Anisotropic chiral Rabi model: bounds on ⟨b†b⟩

A doublet (σz = ±1, σ₊ = σ₋† = |↑⟩⟨↓|) couples to untruncated oscillators a and b. In units of a's quantum,
H = a†a + b†b + 0.5σz + 0.4(aσ₊ + a†σ₋) + 0.8(b†σ₊ + bσ₋).
Enclose ⟨b†b⟩ in the lowest of the states that H connects to |0,0,↓⟩ (no quanta in a, none in b).

Bounds, which may include a small safety margin, are rounded outwards (lower ones down, upper ones up), and pivots are rounded down. Widths come from the printed numbers.

aσ₊ annihilates |0,0,↓⟩, and b†σ₊ and a†σ₋ alternately generate |0,0,↓⟩, |0,1,↑⟩, |1,1,↓⟩, |1,2,↑⟩, |2,2,↓⟩, …. In this chain d(n) = ⟨n|H|n⟩ and β(n) = ⟨n−1|H|n⟩², counting sites from 0.
|j,j,↓⟩: d(2j) = j + j − 0.5 = 2j − 0.5, β(2j) = 0.16j.
|j,j+1,↑⟩: d(2j+1) = j + (j+1) + 0.5 = 2j + 1.5, β(2j+1) = 0.64(j+1).
Thus d = −0.5, 1.5, 1.5, 3.5, 3.5, 5.5, 5.5, 7.5, … and β = 0, 0.64, 0.16, 1.28, 0.32, 1.92, 0.48, 2.56, ….

The lowest state is a trial state for H + εb†b, whose lowest level therefore obeys E(ε) ≤ E(0) + ε⟨b†b⟩. So E(0) is needed from above, and E(±ε) from below. The state ψ = (50, −18, 4, −1) has Σψ² = 2841 and Σdψ² = −1250 + 486 + 24 + 3.5 = −736.5, and the links subtract 2(900√0.64 + 72√0.16 + 4√1.28) ≥ 1506.65, so ⟨H⟩ ≤ (−736.5 − 1506.65)/2841 ≤ −0.7895. Its own value of b†b, (324 + 16 + 2)/2841 ≈ 0.120, is no bound.

For ε = 0.05, d(2j) = 2.05j − 0.5 and d(2j+1) = 2.05j + 1.55. For any weight q > 0, a link can lower the energy by at most qψ(n)² + (β/q)ψ(n−1)², by a completed square. So H ≥ diag R, with R(n) = d(n) − q(n) − β(n+1)/q(n+1) and q(0) = 0. The weights q(2j) = 1.6j and q(2j+1) = 1.6(j+1) give
R(2j) = 2.05j − 0.5 − 1.6j − 0.4 = 0.45j − 0.9,
R(2j+1) = 2.05j + 1.55 − 1.6(j+1) − 0.1 = 0.45j − 0.15.
Beyond site 3, R(n) ≥ R(4) = 0 ≥ x = −0.7839, so there the pivots of H − x, eliminated inwards by p(n) = d(n) − x − β(n+1)/p(n+1), are at least q(n). From q(4) = 3.2, rounding down:
p(3): 4.3839 − 0.32/3.2 → 4.2839
p(2): 2.3339 − 1.28/4.2839 → 2.0351
p(1): 2.3339 − 0.16/2.0351 → 2.2552
p(0): 0.2839 − 0.64/2.2552 → 0.0001
All are positive, so E(0.05) ≥ −0.7839.

For ε = −0.05, d(2j) = 1.95j − 0.5 and d(2j+1) = 1.95j + 1.45. The same q gives R(2j) = 0.35j − 0.9 and R(2j+1) = 0.35j − 0.25. Beyond site 3, R(n) ≥ R(4) = −0.2 ≥ x = −0.796, and from q(4) = 3.2:
p(3): 4.196 − 0.32/3.2 → 4.096
p(2): 2.246 − 1.28/4.096 → 1.9335
p(1): 2.246 − 0.16/1.9335 → 2.1632
p(0): 0.296 − 0.64/2.1632 → 0.0001
So E(−0.05) ≥ −0.796.

Hence ⟨b†b⟩ ≥ (−0.7839 + 0.7895)/0.05 = 0.112 and ⟨b†b⟩ ≤ (−0.7895 + 0.796)/0.05 = 0.13. With more digits in the energies, and ⟨b†b⟩ ≈ 0.121 as the scale:
last site kept | ε | lower | upper | width/⟨b†b⟩
1 | ±0.1 | −0.01 | 0.24 | 2.1
1 | ±0.01 | −1.02 | 1.26 | 19
1 | ±0.001 | −11.3 | 11.5 | 188
3 | ±0.1 | 0.115 | 0.126 | 0.091
3 | ±0.01 | 0.1169 | 0.1246 | 0.064
3 | ±0.001 | 0.087 | 0.155 | 0.56
7 | ±0.1 | 0.1161 | 0.1257 | 0.079
7 | ±0.01 | 0.12025 | 0.12120 | 0.0079
7 | ±0.001 | 0.120679 | 0.120774 | 7.9e-4

The curvature −E″(0) ≈ 0.094 adds about 0.094|ε| to the width at small ε, while errors in the energies are divided by |ε|. From the row with last site 7 and ε = ±0.001, 0.120679 ≤ ⟨b†b⟩ ≤ 0.120774.